The Neumann gap of a polyomino of 26 squares

· · · · A · · ·
· · · B C · · ·
D E F G H I J K
· L M N O P · Q
· R S T · · · ·
U V W · · · · ·
X Y Z · · · · ·

With ∂ψ/∂n = 0 on the boundary of these 26 unit squares, the continuum −∇² has λ₁ = 0. Bound λ₂. Where is its eigenfunction steepest?

Bounds are rounded outwards (lower ones down, upper ones up). Widths come from the printed bounds.

Let m be the mean of ψ on a square. Over adjacent pairs, Σ(m − m′)² ≤ ∫|∇ψ|², and the variance within the squares is at most ∫|∇ψ|²/π². Adding the variances between and within them gives 1/λ₂ ≤ 1/a + 1/π², where a is the gap of the squares' graph Laplacian.

Dropping CH, EL, FM, HO, IP, RS, ST, VW, XY and YZ leaves a tree. Join every pair of squares by its path. By Cauchy–Schwarz, 26/a is at most the largest total length of the paths through one link.

link | smaller side | sizes | each side's summed distances to it | total length
GN | ABCDEFGHIJKQ | 12, 14 | 27, 39 | 12×14 + 14×27 + 12×39 = 1014
MN | LMRSUVWXYZ | 10, 16 | 25, 43 | 10×16 + 16×25 + 10×43 = 990
LM | LRUVXY | 6, 20 | 13, 65 | 6×20 + 20×13 + 6×65 = 770
LR | RUVXY | 5, 21 | 8, 85 | 5×21 + 21×8 + 5×85 = 698
GH | HIJKQ | 5, 21 | 10, 65 | 5×21 + 21×10 + 5×65 = 640
RV | UVXY | 4, 22 | 4, 106 | 4×22 + 22×4 + 4×106 = 600
HI | IJKQ | 4, 22 | 6, 86 | 4×22 + 22×6 + 4×86 = 564
IJ | JKQ | 3, 23 | 3, 108 | 3×23 + 23×3 + 3×108 = 462
MS | SWZ | 3, 23 | 3, 78 | 3×23 + 23×3 + 3×78 = 372
BG | ABC | 3, 23 | 3, 74 | 3×23 + 23×3 + 3×74 = 360
FG | DEF | 3, 23 | 3, 74 | 3×23 + 23×3 + 3×74 = 360
JK | KQ | 2, 24 | 1, 131 | 2×24 + 24×1 + 2×131 = 334
UV | UX | 2, 24 | 1, 129 | 2×24 + 24×1 + 2×129 = 330
SW | WZ | 2, 24 | 1, 101 | 2×24 + 24×1 + 2×101 = 274
BC | AC | 2, 24 | 1, 97 | 2×24 + 24×1 + 2×97 = 266
EF | DE | 2, 24 | 1, 97 | 2×24 + 24×1 + 2×97 = 266
NO | OP | 2, 24 | 1, 75 | 2×24 + 24×1 + 2×75 = 222
KQ | Q | 1, 25 | 0, 155 | 25 + 155 = 180
UX | X | 1, 25 | 0, 153 | 25 + 153 = 178
VY | Y | 1, 25 | 0, 131 | 25 + 131 = 156
WZ | Z | 1, 25 | 0, 125 | 25 + 125 = 150
AC | A | 1, 25 | 0, 121 | 25 + 121 = 146
DE | D | 1, 25 | 0, 121 | 25 + 121 = 146
OP | P | 1, 25 | 0, 99 | 25 + 99 = 124
NT | T | 1, 25 | 0, 77 | 25 + 77 = 102

So a ≥ 1/39 and λ₂ ≥ 0.0255. The full Laplacian has the diagonal (1, 2, 3, 1, 3, 3, 4, 4, 3, 2, 2, 3, 4, 4, 3, 2, 1, 3, 4, 2, 2, 4, 3, 2, 3, 2). With 0.0991 taken off it, the pivots are 0.901, 1.90, 1.26, 0.901, 1.79, 2.34, 2.73, 2.38, 2.48, 1.50, 1.23, 2.18, 2.62, 2.75, 1.71, 0.291, −0.271, 2.36, 2.99, 1.50, 1.90, 2.85, 1.99, 1.25, 1.25, 0.00079. Only Q's is negative, so a > 0.0991 and λ₂ ≥ 0.0981. From above, try a bilinear ψ with these corner values:

  ·   ·   ·   ·   7   7   ·   ·   ·
  ·   ·   ·   5   6   7   ·   ·   ·
 −5  −5  −3   2   5   8  15  20  23
 −5  −5  −4  −1   4   8  13  21  23
  ·  −7  −6  −4   1   8  10  24  24
−14 −12 −10  −7  −3   ·   ·   ·   ·
−14 −14 −12 −12   ·   ·   ·   ·   ·
−15 −14 −14 −13   ·   ·   ·   ·   ·

Summed from A to Z, ∫|∇ψ|² = (4 + 52 + 28 + 0 + 16 + 124 + 124 + 76 + 226 + 264 + 40 + 30 + 76 + 204 + 204 + 96 + 34 + 136 + 112 + 196 + 16 + 48 + 96 + 4 + 16 + 16)/6 = 373, ∫ψ² = (1642 + 754 + 1534 + 900 + 658 + 142 + 286 + 1444 + 4468 + 10842 + 17050 + 1104 + 544 + 102 + 1092 + 3468 + 19060 + 2824 + 1696 + 478 + 6568 + 5208 + 3828 + 7312 + 6568 + 5860)/36 = 8786/3 and ∫ψ = −1/2. Without its mean, ψ gives λ₂ ≤ 0.128. On triangles of diameter h, Crouzeix–Raviart elements with Liu's correction, and conforming linear ones, give these lower and upper bounds:

h | edges | lower | upper | width/upper | time
1 | 173 | 0.105 | 0.127 | 17% | 9 ms
1/2 | 658 | 0.1110 | 0.1190 | 6.7% | 20 ms
1/4 | 2564 | 0.1132 | 0.1164 | 2.7% | 40 ms
1/8 | 10120 | 0.1141 | 0.1154 | 1.1% | 0.4 s (also bounding λ₃ to λ₆)

As the last mesh also gives λ₃ ≥ 0.249, the level is simple. An accurate trial state spends these percentages of its kinetic energy in each square, uncertified:

 ·  ·  ·  · <1  ·  ·  ·
 ·  ·  ·  2  1  ·  ·  ·
<1  1  5  6  5 10 12  3
 ·  2  5  9  9  4  ·  1
 ·  4  6  6  ·  ·  ·  ·
 1  3  4  ·  ·  ·  ·  ·
<1 <1  1  ·  ·  ·  ·  ·

I, J and O take 31% of it, on 12% of the area.